Exact dimer ground states of a spin-½ chain with one dimer per cell

Each cell n ∈ ℤ has spins aₙ and bₙ of length ½ (ħ = 1), in that order. With Tₙ = aₙ + bₙ,

H = D + λV, D = Σₙ 0.5 Tₙ², V = Σₙ [bₙ·Tₙ₊₂ + bₙ₊₁·Tₙ + aₙ₊₂·Tₙ].

Singlets on these dimers have energy 0. Bracket the range −λ₋ ≤ λ ≤ λ₊ in which no state is lower.

Bounds are rounded outwards (lower ones down, upper ones up). Percentages come from the printed bounds.

If C is a spin, or a sum of spins, outside a dimer of total spin T, and has length at most ℓ, then −r T²/2 ≤ C·T ≤ ℓ T²/2, with r = 1 for ℓ = ½ and ℓ + 1 otherwise, the triplet being the worst case. H ≥ 0 as long as each dimer's term in D pays for its terms in λV.

For λ > 0, the terms of V, grouped by dimer, obey (bₙ₋₂ + bₙ₊₁ + aₙ₊₂)·Tₙ ≥ −(5/2) Tₙ²/2, so λ₊ ≥ 2/5.

Any state with ⟨λV⟩ < 0 wins once |λ| > ⟨D⟩/|⟨V⟩|. Trial states that gained little or nothing are left out. As a product state that repeats every cell, couple b₁ with a₃ to a singlet, so that ⟨b₁·a₃⟩ = −3/4. Per cell this has ⟨D⟩ = 3/4 and ⟨V⟩ = −3/2, so λ₊ ≤ 1/2. Matrix-product states of bond dimension χ give λ₊ ≤ 0.7548/1.5646 ≤ 0.4825 (χ = 4), 0.7426/1.5667 ≤ 0.474 (χ = 8), 0.7397/1.5994 ≤ 0.4625 (χ = 16) and 0.7334/1.5913 ≤ 0.4609 (χ = 32). Sharing each term among its copies in a cluster, equally or optimally, gives these lower bounds on λ₊:

best cluster tried of each length | equal shares | optimized | short of 0.4609 by | time
b₁…a₄ | 0.310 | 0.333 | 28% | 0.04 s
a₁…a₄ | 0.354 | 0.356 | 23% | 0.04 s
b₁…a₅ | 0.305 | 0.408 | 11% | 0.07 s
b₁…b₅ | 0.362 | 0.416 | 9.7% | 0.1 s
b₁…a₆ | 0.359 | 0.426 | 7.6% | 0.3 s
b₁…b₆ | 0.374 | 0.428 | 7.1% | 0.9 s
b₁…a₇ | 0.3679 | 0.431 | 6.5% | 5 s

So 0.431 ≤ λ₊ ≤ 0.4609. The lower bound comes from the row b₁…a₇, and the upper from the state with χ = 32, by separate certificates that are not printed.

For λ < 0, the terms of −V, grouped by dimer, obey −(bₙ₋₂ + bₙ₊₁ + aₙ₊₂)·Tₙ ≥ −(3/2) Tₙ²/2, so λ₋ ≥ 2/3.

As a product state that repeats every cell, point a₁, b₁ up. Per cell this has ⟨D⟩ = 1 and ⟨V⟩ = 3/2, so λ₋ ≤ 2/3. So λ₋ = 2/3 exactly.